Stretching zero-point energy of CuH₂⁻

Consider the 2 bonds of CuH₂⁻, leaving out all other motion: 1 and 2 are Cu–H (1.573 Å, a = 1.57 Å⁻¹). With Δrᵢ a bond's extension and aᵢ its Morse parameter, let xᵢ = aᵢΔrᵢ ∈ ℝ, pᵢ = −i∂/∂xᵢ and yᵢ = 1 − exp(−xᵢ). Wilson's kinetic matrix and B3LYP/def2-TZVPPD force constants, rounded and without couplings under 0.4%, give symmetric matrices g and f. In cm⁻¹, H = p·gp + y·fy, with

p·gp = 41.9(p₁² + p₂²) − 1.3p₁p₂,
y·fy = 14800(y₁² + y₂²) + 3100y₁y₂.

Bound its lowest eigenvalue E. All claims are about this model, not about experiment.

Bounds, including any figure marked "at least" or "at most", are rounded outwards (lower ones down, upper ones up); within lower bounds, ε and d·η/2 are rounded up, and the bonds' energies down, while the full N is shrunk slightly. The percentages below come from the printed numbers.

Uncoupled, each bond would be a Morse oscillator with energy √(gᵢᵢfᵢᵢ) − gᵢᵢ/4, in all 2·777.0020 = 1554.0040. Since |2gᵢⱼpᵢpⱼ| ≤ ε(gᵢᵢpᵢ² + gⱼⱼpⱼ²) for ε = |gᵢⱼ|/√(gᵢᵢgⱼⱼ), and likewise for f, paying for the cross terms leaves the shares (0.984, 0.984) of the gᵢᵢ and (0.895, 0.895) of the fᵢᵢ. So E ≥ 2·728.69 = 1457.38, and with one quantum in bond 1 the next level is at least 2852.93.

Completing a square with any vector field F(x) gives p·gp ≥ div F − F·g⁻¹F. Take F = N(y − η) for a matrix N with diagonal d, so that div F = Σdᵢ(1 − yᵢ), and put η = f⁻¹d/2. What remains is a quadratic form, and

E ≥ tr N − d·η/2 whenever f − Nᵀg⁻¹N ⪰ 0.

For N = diag(750.8, 750.8) that matrix has the pivots 1340, 4.08, and E ≥ 1501.6 − 17.24. The choice N = √(gf) makes the matrix vanish. Its trace is half the sum of the harmonic frequencies 1501.7, 1642.5, which before their rounding is at least 1572.099. It has d = (786.05, 786.05) and η = (0.0240, 0.0240), whose unrounded values give d·η/2 ≤ 18.896. A rounded version that passes the test exactly is N = [786.04, 35.19; 35.19, 786.04], which gives 1553.185.

From above, take the product of exp(−bᵢ(1 − mᵢ)xᵢ + bᵢyᵢ), with b = (18.79, 18.79) and means ⟨y⟩ = m = (0.0241, 0.0241). Its energy is 768.33 (kinetic) + 768.67 (variances) + 18.99 (m·fm). Ritz's method multiplies it by polynomials in y. Each distance below is to the best opposite bound, 1553.231161 or 1553.231179, relative to the anharmonic correction 18.896.

method | bound | distance | time
N diagonal | ≥ 1484.36 | 364% | 20 ms
N full (4 entries) | ≥ 1553.203 | 0.15% | <1 ms
degree 0 (1 function) | ≤ 1556.0 | 15% | 10 ms
degree 2 (6 functions) | ≤ 1553.291 | 0.32% | 10 ms
degree 4 (15 functions) | ≤ 1553.23151 | 0.0018% | 10 ms
degree 6 (28 functions) | ≤ 1553.231179 | 9.5×10⁻⁵% | 10 ms

Temple's inequality, with the variance 0.02178 at degree 6 and the next level's bound 2852.93, gives E ≥ 1553.231161. That beats the full N. So 1553.231161 ≤ E ≤ 1553.231179 for CuH₂⁻, and the uncoupled value is too high by at least 0.77.

Relative to the diagonal, bonds 1 and 2 are coupled by −0.016 in g and 0.105 in f, and their y's have correlation −0.060 in the Ritz state. Ignoring it costs at most 69 from below (N diagonal) and at most 2.8 from above (a product).

For other masses, recalculate the full N, and the Ritz value at degree 6 with b and m adapted to the new g. A deuteron on bond 1 makes g₁₁ = 21.3 and 1331.969 ≤ E ≤ 1331.990.

Gaps and ratios use the printed bounds unless stated. Intermediate decimals and uncertified values are each rounded from full precision. The final lower bound is from Temple's inequality. The rounded N that is printed proves less.